The best order of 5 unequal ions in a quartic well

5 classical particles move on the x axis: 2 of kind A (charge q = 1, trap energy 0.25x⁴), 1 of kind B (charge q = 2, trap energy 0.5x⁴) and 2 of kind C (charge q = 9, trap energy 2.25x⁴). A pair at distance r adds qq′/r. Find the order in the ground state, and enclose its energy E₀.

Bounds, including the cost of other orders, are rounded outwards (lower ones down, upper ones up), and the closest rival's energy down and its slack up. Percentages come from the printed bounds.

In a fixed order each pair energy is convex in x′ − x, so it lies above its tangent at trial positions, a constant force qq′/r². The particles then decouple. With G the net force on one from the others, minimizing qx⁴/4 − Gx gives E ≥ E_trial − Σ [qx⁴/4 − Gx + ¾(G⁴/q)^(1/3)] for that whole order. Take CABAC at −1.485, −0.534, 0, 0.534, 1.485. For each later particle, a row gives the distance, the pair energy and the force on that particle.
C₁ | 0.951, 9.463722, 9.9513 | 1.485, 12.121212, 8.1624 | 2.019, 4.457652, 2.2079 | 2.97, 27.272727, 9.1827
A₂ | 0.534, 3.745318, 7.0137 | 1.068, 0.93633, 0.8767 | 2.019, 4.457652, 2.2079
B₃ | 0.534, 3.745318, 7.0137 | 1.485, 12.121212, 8.1624
A₄ | 0.951, 9.463722, 9.9513
particle | G | qx³ | slack
C₁ | −29.5043 | −29.4728 | 8.3×10⁻⁶
A₂ | −0.147 | −0.1523 | 1.6×10⁻⁵
B₃ | 0 | 0 | 0
A₄ | 0.147 | 0.1523 | 1.6×10⁻⁵
C₅ | 29.5043 | 29.4728 | 8.3×10⁻⁶
The rows' pair energies sum to 53.315313 + 9.1393 + 15.86653 + 9.463722, and the trap adds 21.924235. The minimum for CABAC is therefore in [109.70905, 109.70911].

trial for CABAC | lower | upper | gap/E₀
equal spacing 0.7 from −1.4, matched to the equilibrium | 52 | 113 | 56%
equilibrium rounded to 0.1 | 107.5 | 109.9 | 2.2%
equilibrium rounded to 0.01 | 109.627 | 109.713 | 0.078%
equilibrium rounded to 0.001 | 109.709051 | 109.709103 | 4.7×10⁻⁵%

The closest rival, ACABC, taken at −2.216, −1.25, −0.248, 0.321, 1.467, has the unbalanced forces 0.0049, −0.007, 0.0002, 0.0094, −0.0123, so it can't go below its energy less its slack, 109.7273 − 0.0001 = 109.7272. Certifying all 16 orders (up to reflection) at their equilibria, in interval arithmetic, took 0.02 s.
rank | order | spacings | E, at least
1 | CABAC | 0.95, 0.53, 0.53, 0.95 | 109.709092
2 | ACABC | 0.97, 1.00, 0.57, 1.15 | 109.7273
3 | ACBAC | 0.97, 1.16, 0.57, 0.99 | 109.7473
4 | CAABC | 0.94, 0.41, 0.52, 1.10 | 109.844
5 | ACBCA | 0.98, 1.23, 1.23, 0.98 | 110.056
6 | BCAAC | 1.06, 1.03, 0.46, 1.00 | 110.74
7 | ACACB | 0.98, 1.10, 1.12, 1.07 | 111.12
8 | AACBC | 0.41, 0.89, 1.24, 1.20 | 111.12
9 | ABCAC | 0.51, 1.04, 1.11, 1.08 | 112.26
10 | BACAC | 0.50, 0.89, 1.11, 1.07 | 112.41
11 | AACCB | 0.42, 0.91, 1.93, 1.08 | 113.21
12 | ABCCA | 0.52, 1.05, 1.91, 0.99 | 113.26
13 | ACCAB | 0.99, 1.91, 0.91, 0.50 | 113.40
14 | ABACC | 0.50, 0.48, 0.91, 1.86 | 114.53
15 | AABCC | 0.39, 0.46, 1.05, 1.86 | 114.69
16 | BAACC | 0.47, 0.37, 0.89, 1.85 | 114.87
The first equilibrium's energy is at most 109.709093. So 109.709092 ≤ E₀ ≤ 109.709093, and the ground state is CABAC. Any inequivalent order costs at least 0.018 more, about 0.016% of E₀.